The size of the ground state of the Hellmann pseudopotential, from energies alone

In the continuum in three dimensions, H = −½∇² + V(r) in atomic units, with V(r) = −1/r + 2e^(−r)/r. Without its wavefunction, bound the ground state's kinetic energy ⟨T⟩, ⟨r²⟩, ⟨1/r⟩, the probability P of r < 4, and the polarizability α, defined by the second-order shift −½αF² under a potential Fz. Each gap is relative to the middle of its interval.

Bounds are rounded outwards (lower ones down, upper ones up), and the least transition energy Δ is rounded down. Gaps and other percentages come from the printed numbers.

Validated node counts give −0.18992236 < E < −0.18992235 for the ground state, and put the lowest p level above −0.10635111. So every dipole transition costs at least Δ = 0.0835712. The Thomas–Reiche–Kuhn sum Σ(Eₙ − E)|⟨n|z|0⟩|² = 0.5 then gives ⟨r²⟩ ≤ 1.5/Δ ≤ 17.949 and ⟨T⟩ ≥ 3Δ/4 ≥ 0.062678 (Bertlmann–Martin).

For any f, the ground-state energy E(δ) of H + δf is concave in δ, with slope ⟨f⟩ at 0. So ⟨f⟩ lies between (E(δ) − E)/δ and (E − E(−δ))/δ, which need only lower bounds on E(±δ) and the upper bound on E. A numerical wavefunction was used to choose the size of δ, but any δ gives valid bounds.

For f = T, which changes the mass:
δ | E(δ) above | lower | E(−δ) above | upper | gap
0.1 | −0.183397 | 0.0652 | −0.197013 | 0.0710 | 8.5%
0.02 | −0.1885749 | 0.0673 | −0.1912924 | 0.0686 | 1.9%
0.004 | −0.18965109 | 0.06781 | −0.19019454 | 0.06805 | 0.35%

For f = r², H − δf is unbounded below, which gives no upper bound:
δ | E(δ) above | lower
0.0005 | −0.1816469 | 16.55
0.0001 | −0.1881971 | 17.25
0.00002 | −0.18957396 | 17.419

For f = 1/r:
δ | E(δ) above | lower | E(−δ) above | upper | gap
0.02 | −0.1833041 | 0.3309 | −0.1966578 | 0.3368 | 1.8%
0.004 | −0.18858936 | 0.3332 | −0.19126005 | 0.3345 | 0.39%
0.0008 | −0.18965539 | 0.33370 | −0.19018953 | 0.33398 | 0.084%

For P, f is 1 inside r = 4 and 0 outside:
δ | E(δ) above | lower | E(−δ) above | upper | gap
0.01 | −0.184012 | 0.591 | −0.196048 | 0.613 | 3.7%
0.002 | −0.18872268 | 0.5998 | −0.19113062 | 0.6042 | 0.73%
0.0004 | −0.18968174 | 0.60152 | −0.19016333 | 0.60245 | 0.15%

From ⟨T⟩ ≤ 0.06805, Heisenberg's inequality gives ⟨r²⟩ ≥ 1.125/⟨T⟩ ≥ 16.531, and its Coulomb version gives ⟨1/r⟩ ≤ √(⟨T⟩/0.5) ≤ 0.36892. The first is exact for a Gaussian and the second for an exponential. At the uncertified true values, ⟨T⟩ ≈ 0.067931, ⟨r²⟩ ≈ 17.464 and ⟨1/r⟩ ≈ 0.33384, these two inequalities miss by 5.2% and 10%, while the sum rule misses ⟨r²⟩ by 2.8% and ⟨T⟩ by 7.7%.

Altogether 17.419 ≤ ⟨r²⟩ ≤ 17.949. Since α = 2Σ|⟨n|z|0⟩|²/(Eₙ − E), Cauchy–Schwarz with the sum rule gives α ≥ ⟨r²⟩²/2.25 ≥ 134.8 (Kirkwood), and replacing each denominator by Δ gives α ≤ 2⟨r²⟩/(3Δ) ≤ 143.2.

The same steps for other parameters, each with its own small δ:
- V = −1/r + 2e^(−0.5r)/r has Δ = 0.034898 and 0.02617 ≤ ⟨T⟩ ≤ 0.02877, so 39.10 ≤ ⟨r²⟩ ≤ 42.99, which miss the uncertified 42.553 by 8.1% and 1.0%. Concavity gives ⟨r²⟩ ≥ 42.47, so 801 ≤ α ≤ 822.
- V = −1/r + 2e^(−2r)/r has Δ = 0.16189 and 0.1214 ≤ ⟨T⟩ ≤ 0.1434, so 7.845 ≤ ⟨r²⟩ ≤ 9.266, which miss the uncertified 8.5111 by 7.8% and 8.9%. Concavity gives ⟨r²⟩ ≥ 8.480, so 31.9 ≤ α ≤ 38.2.
- V = −1/r + 5e^(−0.1r)/r has Δ = 0.00089538 and 0.0006715 ≤ ⟨T⟩ ≤ 0.001928, so 583.5 ≤ ⟨r²⟩ ≤ 1676, which miss the uncertified 1368.1 by 57% and 23%. Concavity gives ⟨r²⟩ ≥ 1367, so 830528 ≤ α ≤ 1247888.
- V = −1/r + 5e^(−0.5r)/r has Δ = 0.015436 and 0.01157 ≤ ⟨T⟩ ≤ 0.01726, so 65.17 ≤ ⟨r²⟩ ≤ 97.18, which miss the uncertified 91.438 by 29% and 6.3%. Concavity gives ⟨r²⟩ ≥ 91.35, so 3708 ≤ α ≤ 4198.